Bose–Hubbard model on the dimerized chain at fixed chemical potential: moment bootstrap

Each site of the infinite dimerized chain (odd and even bonds alternate) holds any number of bosons, n = b†b. A site has 1 odd bond and 1 even bond.
H = −Σ_odd (b_i†b_j + h.c.) − ½ Σ_even (b_i†b_j + h.c.) + (5/2) Σ n_i(n_i − 1).
Bound e, the lowest energy per site over all particle numbers.

Bounds and proved ranges are rounded outwards (lower ends down, upper ends up). Gaps come from the rounded bounds.

For a first lower bound, dropping (b_i − b_j)†(b_i − b_j) ≥ 0 from every bond leaves (5/2)n(n − 1) − (3/2)n on each site. For n = 0, 1, 2, … this convex function starts 0, −3/2, 2, 21/2, so e ≥ −3/2.

Trial states give the upper bounds −0.5140 from a mean-field product with ⟨n⟩ = 0.63 and |⟨b⟩| = 0.67; −0.6030 from a product of clusters of 4 sites; −0.6121, −0.6247, −0.6262 and −0.6263 from matrix-product states of bond dimension 2, 4, 8 and 12.

The bootstrap works with the moments of a large periodic lattice's ground state, which stays a ground state when averaged over the space group, complex conjugation and the global phase. Let 1 be a neighbour of site 0 across an odd bond and 2 be a neighbour across an even bond, and average over the choices. Then
e = (5/2)⟨b†²b²⟩ − ⟨b₀†b₁⟩ − ½⟨b₀†b₂⟩.
Minimizing this under constraints that the ground state obeys gives a lower bound. For any operators O, the matrix ⟨O†O′⟩ is positive (positivity), and ⟨[H, O]⟩ = 0 (stationarity). As no O can lower the energy, the matrix G(O, O′) = ½⟨O†[H, O′] + O′†[H, O]⟩ is positive too (stability). For example,
G(b, b) = −5⟨b†²b²⟩ + ⟨b₀†b₁⟩ + ½⟨b₀†b₂⟩
G(b†, b†) = 10⟨n⟩ + 5⟨b†²b²⟩ − ⟨b₀†b₁⟩ − ½⟨b₀†b₂⟩
G(n, n) = ⟨b₀†b₁⟩ + ½⟨b₀†b₂⟩
G(b², b²) = −5⟨b†²b²⟩ − 10⟨b†³b³⟩ + 2⟨b₀†²b₀b₁⟩ + ⟨b₀†²b₀b₂⟩
G(b†b², b†b²) = −5⟨b†²b²⟩ − 15⟨b†³b³⟩ − 5⟨b†⁴b⁴⟩ + 2⟨b₀†²b₀b₁⟩ + ⟨b₀†²b₀b₂⟩ + ⟨b₀†³b₀²b₁⟩ + ½⟨b₀†³b₀²b₂⟩
G(b†², b†²) = 10 + 80⟨n⟩ + 65⟨b†²b²⟩ + 10⟨b†³b³⟩ − 4⟨b₀†b₁⟩ − 2⟨b₀†b₂⟩ − 2⟨b₀†²b₀b₁⟩ − ⟨b₀†²b₀b₂⟩
G(b, b†b²) = −5⟨b†²b²⟩ − 5⟨b†³b³⟩ + ⟨b₀†²b₀b₁⟩ + ½⟨b₀†²b₀b₂⟩

The first rung is positivity for the operators 1, b₀², b₀³, and b, b† and n on site 0 and its 2 neighbours. Later rungs add stationarity and stability, which grow with the moments in use, and these groups of operators with their adjoints (not counting any that the first rung has):
hops (16 operators): b_i†b_j, n_j on bonds with an end within two steps
far (24 operators): b within seven steps
two-step (6 operators): b_i†b_k for two-step paths that contain site 0
cubics (70 operators): b_i, n_i b_i, n_i b_j, b_i†b_j² on the hops' bonds
pairs (25 operators): b_i², b_i b_j there
quartics (37 operators): b_i†²b_i², b_i†²b_i b_j, n_i n_j there
integers: ⟨O†(n₀ − m)(n₀ − m − 1)O′⟩ is positive, for m = 0…3 and O of degree 2 or less
Each dual certificate is checked in interval arithmetic. Its residual is controlled by a priori bounds ⟨b†ᵏbᵏ⟩ ≤ 1.3, 0.40, 0.25, 0.15, … for k = 1, 2, …, which follow from G(bᵏ, bᵏ) ≥ 0.

Each row keeps the earlier constraints. Where there was a choice, the first column shows the gap that each candidate would leave, and the best was taken. Gaps to −0.6263 are relative to the size of the best trial state's hopping energy, which is 0.781.
gap if added | added | moments | largest matrix | e ≥ | gap | seconds (other candidates excluded)
– | first rung | 9 | 4 | −1.5001 | 112% | 0.02
– | stationarity and stability | 15 | 4 | −1.5001 | 112% | 0.02
hops 30%, far 112%, two-step 84%, cubics 9.6%, pairs 112%, quartics 112%, integers 112%* | cubics | 211 | 38 | −0.7010 | 9.6% | 0.1
hops 8.3%, far 9.2%, two-step 9.4%, pairs 7.7%, quartics 8.2%, integers 6.1% | integers | 1029 | 38 | −0.6743 | 6.1% | 2
hops 5.6%, far 5.9%, two-step 6.1%, pairs 5.9%, quartics 5.9% | hops | 1208 | 38 | −0.6697 | 5.6% | 6
far 5.5%, two-step 5.3%, pairs 5.4%, quartics 3.5% | quartics | 1352 | 57 | −0.6535 | 3.5% | 3
far 3.5%, two-step 3.1%, pairs 3.1% | two-step | 1485 | 63 | −0.6503 | 3.1% | 5
far 3.1%, pairs 2.8% | pairs | 1619 | 63 | −0.6483 | 2.8% | 6
– | far | 1823 | 63 | −0.6483 | 2.8% | 9
The last rung has 200 stationarity equations. Its gap is 15% without stability, 5.1% without quartics, 5.0% without hops, 3.3% without integers, 3.1% without cubics, 3.1% without two-step, 3.1% without pairs, 3.0% without stationarity and still 2.8% without far. An asterisk means that the solver stalled short of the optimum, and the entry is the best that was certified with those constraints or some of them.

Some optimal moments of the first and last rungs follow. They are uncertified, and quantities at an optimum use their unrounded values. Extremizing a moment on the last rung, with the energy held below the best trial state's, proves a range for it. A dash marks a first-rung moment that isn't in e, or a range that wasn't calculated.
moment | first rung | last rung | proved range
⟨n⟩ | 1.00 | 0.69 | 0.57 to 0.81
⟨b†²b²⟩ | 0.000 | 0.063 | 0.031 to 0.098
⟨b₀†b₁⟩ | 1.00 | 0.57 | 0.50 to 0.62
⟨b₀†b₂⟩ | 1.000 | 0.484 | –
⟨n₀n₁⟩ | – | 0.343 | –
⟨b†³b³⟩ | – | 0.001 | –
At the last optimum, G(b, b†b²)² ≤ G(b, b) G(b†b², b†b²) reads 0.111² ≤ 0.490 × 0.0959. The density is strictly between 0 and 1, which excludes a Mott insulator of integer filling. Maximizing e under the same constraints, with no trial state, gives e ≤ −0.3499. In all, −0.6483 ≤ e ≤ −0.6263. Fitted to the last rung's moments, the operator A ≈ b₀ + 2.46n₀b₀ − 0.83 Σ_odd b_j − 0.44 Σ_even b_j − 0.21n₀ Σ_odd b_j − 0.021n₀ Σ_even b_j − 0.58 Σ_odd n_j b_j − 0.31 Σ_even n_j b_j has ⟨A†A⟩ = 0.0046 before rounding, against 0.69 for its first term alone, so its square is a nearly tight constraint.

With stationarity, stability, cubics, integers and hops added, at other chemical potentials:
coefficient of Σ n | e ≥ | trial state's e | ⟨n⟩
5/4 | −0.050 | −0.036 | 0.14 to 0.35
−5/4 | −1.758 | −1.714 | 0.88 to 1.06
−5/2 | −3.056 | −2.975 | 0.98 to 1.29